Magnetization curves of an Ising model on the cation lattice of the Th₃P₄ structure type, with J₁, J₂ and J₃

The infinite cation lattice of the Th₃P₄ structure type has sites (1,0,−2), (−2,1,0), (2,3,0), (0,−2,1), (3,0,2), (0,2,3), repeated with periods (4,4,4), (4,−4,4) and (−4,4,4), with metric R² = x² + y² + z². Each site has a spin σ = ±1, and H = Σ J σᵢσⱼ, counting each pair once, with couplings labelled by symmetry class.

class | R² | example | pairs per site
1 | 14 | (−2,1,0) to (0,−2,1) | 4
2 | 20 | (−2,1,0) to (2,3,0) | 2
3 | 30 | (−2,1,0) to (3,0,2) | 4

Bound the least energy per site E₀ at each magnetization M from 0 to 1, for (J₁, J₂, J₃) = (10, −4, 11), (3, 1, 1) and (5, 5, 1).

With spatial averages M = ⟨σ⟩ and C = ⟨σᵢσⱼ⟩, the energy per site is E = 4J₁C₁ + 2J₂C₂ + 4J₃C₃. An inequality that holds in every state of a small cluster can be averaged over all the cluster's symmetry images. That makes it a linear constraint on these moments in any configuration, periodic or not. Below, a, b, c, … are the values on a cluster's sites, in order, and brackets give the classes of their pairs. Coexisting domains of two structures attain the chord between their points (M, E). Kanamori's method proves a chord to be E₀ by writing E minus the chord as a sum of nonnegative terms.

For (10, −4, 11), E = 40C₁ − 8C₂ + 44C₃. A search of periodic cells suggests these structures, with moments (M, C₁, C₂, C₃):
I: σ = +1 only where y ≡ 1 mod 2 (6-site cell); (−1/3, −1/3, 1, −1/3); E = −36
II: σ = −1 only where z ≡ 1 mod 2 (6-site cell); (1/3, −1/3, 1, −1/3); E = −36
III: σ = +1 everywhere; (1, 1, 1, 1); E = 76

On the triangle a (−2,1,0), b (0,−2,1), c (3,0,2) [ab, bc in class 1; ac in 3], ⟨(a+b+c)²⟩ = 3 + 4C₁ + 2C₃ ≥ 1, as the sum is odd, so L₁ = 1 + 2C₁ + C₃ ≥ 0.
On the tetrahedron a (3,0,2), b (5,4,2), c (0,6,1), d (−2,1,0) [ab in 2; bc, cd, da in 3], one of a = b, b ≠ c, c ≠ d, d ≠ a must fail. Their failure rates obey (1 − C₂)/2 + 3(1 + C₃)/2 ≥ 1, or L₂ = 2 − C₂ + 3C₃ ≥ 0.
Chord I–II is exact, as E + 36 = 20L₁ + 8L₂ ≥ 0.
On (−2,1,0), (3,0,2) [in class 3], L₃ = ⟨(1−a)(1−b)⟩ = 1 − 2M + C₃ ≥ 0.
On (−2,1,0), (0,−2,1) [in class 1], L₄ = ⟨(1−a)(1−b)⟩ = 1 − 2M + C₁ ≥ 0.
Chord II–III is exact, as E − (168M − 92) = 44L₃ + 40L₄ + 8(1 − C₂) ≥ 0.

So in a field, with energy E − hM, M = 1/3 for 0 < h < 168 and M = 1 for h > 168. A linear program at fixed M also bounds E₀, starting from the range that the one-site moment leaves each term alone (Fréchet's inequalities). At the M of II these already give E₀ ≥ −36, which it attains. The L add nothing there.

For (3, 1, 1), E = 12C₁ + 2C₂ + 4C₃. The candidates are:
IV: σ = −1 only where y ≡ 0, 1 mod 4 (6-site cell); (0, −1/3, 1/3, −1/3); E = −14/3
II: M = 1/3, E = −10/3
V: σ = −1 only where z ≡ 1 mod 4 (6-site cell); (2/3, 1/3, 1/3, 1/3); E = 6
III: M = 1, E = 18

On (1,0,−2), (−2,1,0), (0,−2,1) [all pairs in class 1], (a+b+c)² ≥ 1 gives L₅ = 1 + 3C₁ ≥ 0.
On a (1,0,−2), b (−2,1,0), c (2,3,0), d (0,−2,1), e (3,0,2), f (0,2,3) [ab, ac, ad, bd, bf, ce, cf, de, ef in 1; ae, bc, df in 2; af, be, cd in 3], ⟨(a+b+c+d+e+f−1)²⟩ = 7 − 12M + 18C₁ + 6C₂ + 6C₃ ≥ 1, so L₆ = 1 − 2M + 3C₁ + C₂ + C₃ ≥ 0.
Chord IV–II is exact, as E − (4M − 14/3) = 2L₁ + (2/3)L₅ + 2L₆ ≥ 0.
On the sites of L₆, ⟨(a+b+c+d+e+f−3)²⟩ = 15 − 36M + 18C₁ + 6C₂ + 6C₃ ≥ 1, so L₇ = 7 − 18M + 9C₁ + 3C₂ + 3C₃ ≥ 0.
Chord II–V is exact, as E − (28M − 38/3) = 2L₃ + 6L₄ + (2/3)L₇ ≥ 0.
On (−2,1,0), (2,3,0) [in class 2], L₈ = ⟨(1−a)(1−b)⟩ = 1 − 2M + C₂ ≥ 0.
Chord V–III is exact, as E − (36M − 18) = 4L₃ + 12L₄ + 2L₈ ≥ 0.
So M = 0 for 0 < h < 4, M = 1/3 for 4 < h < 28, M = 2/3 for 28 < h < 36 and M = 1 for h > 36.

For (5, 5, 1), E = 20C₁ + 10C₂ + 4C₃. The candidates are:
VI: σ = −1 only where x − y + z ≡ 1 mod 4 (6-site cell); (0, 0, −1, 0); E = −10
VII: σ = −1 only where x + y ≡ 1 mod 4 (6-site cell); (1/3, 0, −1/3, 0); E = −10/3
VIII: σ = −1 only where x − z ≡ 1, 7, 10 mod 16 (12-site cell); (1/2, 1/12, 0, 5/12); E = 10/3
IX: σ = −1 only at (4,2,−11), (2,3,−8), (0,−2,−7), (−2,−1,−4), (−7,0,−2), (7,4,−2), (1,8,−2), (−10,1,0), (2,3,0), (0,−2,1), (8,−2,1), (−3,4,2), (−2,7,4), (4,−6,5), (4,2,5), (9,0,6), (−2,1,8), with periods (8,8,−8), (−8,8,8), (12,−4,12) (72-site cell); (19/36, 1/9, 1/18, 4/9); E = 41/9
X: σ = −1 only where x + y − 4z ≡ 2, 15, 19 mod 20 (30-site cell); (3/5, 1/5, 1/5, 7/15); E = 118/15
V: M = 2/3, E = 34/3
III: M = 1, E = 34

On the tetrahedron a (1,0,−2), b (−1,4,−2), c (−2,1,0), d (2,3,0) [ac, ad, bc, bd in 1; ab, cd in 2], ⟨(a+b+c+d−1)²⟩ = 5 − 8M + 8C₁ + 4C₂ ≥ 1, so L₉ = 1 − 2M + 2C₁ + C₂ ≥ 0.
Chord VI–VII is exact, as E − (20M − 10) = 4L₆ + 2L₈ + 4L₉ ≥ 0.
On a (4,2,−3), b (1,0,−2), c (4,−2,−1), d (−2,1,0), e (6,1,0), f (2,3,0), g (0,−2,1), k (3,0,2), l (0,2,3), add these lines, whose means follow the arrows:
  −3(a + c + d + e + g + l) − 4f − 5(b + k) → −32M
  ab + ae + af + bc + bd + bf + bg + ce + ck + dg + dl + ek + fk + fl + gk + kl → 16C₁
  2bk + ac + cg + df + ef + gl → 7C₂
  ak + be + bl + dk → 4C₃
Over 2⁹ states the least sum is −13, so L₁₀ = 13 − 32M + 16C₁ + 7C₂ + 4C₃ ≥ 0.
On a cluster of 17 sites, optimized weights (not listed), checked on all 2¹⁷ states, give L₁₁ = 14 − 30M + 15C₁ + 9C₂ ≥ 0.
Chord VII–VIII is not proved: E − (40M − 101/6) = (3/4)L₈ + (3/4)L₉ + L₁₀ + (1/6)L₁₁ ≥ 0 falls 1/6 short, at moments (5/12, 0, −1/6, 3/8) for which no structure was found.
Chord VIII–IX is not proved: E − (44M − 170/9) = (4/3)L₄ + (4/3)L₇ + 2L₈ + (4/9)L₁₁ ≥ 0 falls 2/9 short.
Chord IX–X is not proved: E − ((596/13)M − 2330/117) = (112/39)L₄ + (4/3)L₇ + (38/13)L₈ + (40/117)L₁₁ ≥ 0 falls 32/117 short, at moments (5/9, 1/9, 1/9, 5/9) for which no structure was found.
Chord X–V is exact, as E − (52M − 70/3) = 8L₄ + (4/3)L₇ + 6L₈ ≥ 0.
Chord V–III is exact, as E − (68M − 34) = 4L₃ + 20L₄ + 10L₈ ≥ 0.
So M = 0 for 0 < h < 20, M = 2/3 for 52 < h < 68 and M = 1 for h > 68. This leaves out the structures next to an unproved chord. At M = 0 the linear program's bound, with Fréchet's inequalities always kept, drops from −10 to −14 without L₆ and −38/3 without L₉. No other single L matters there.

The searches whose results were kept took 1 s.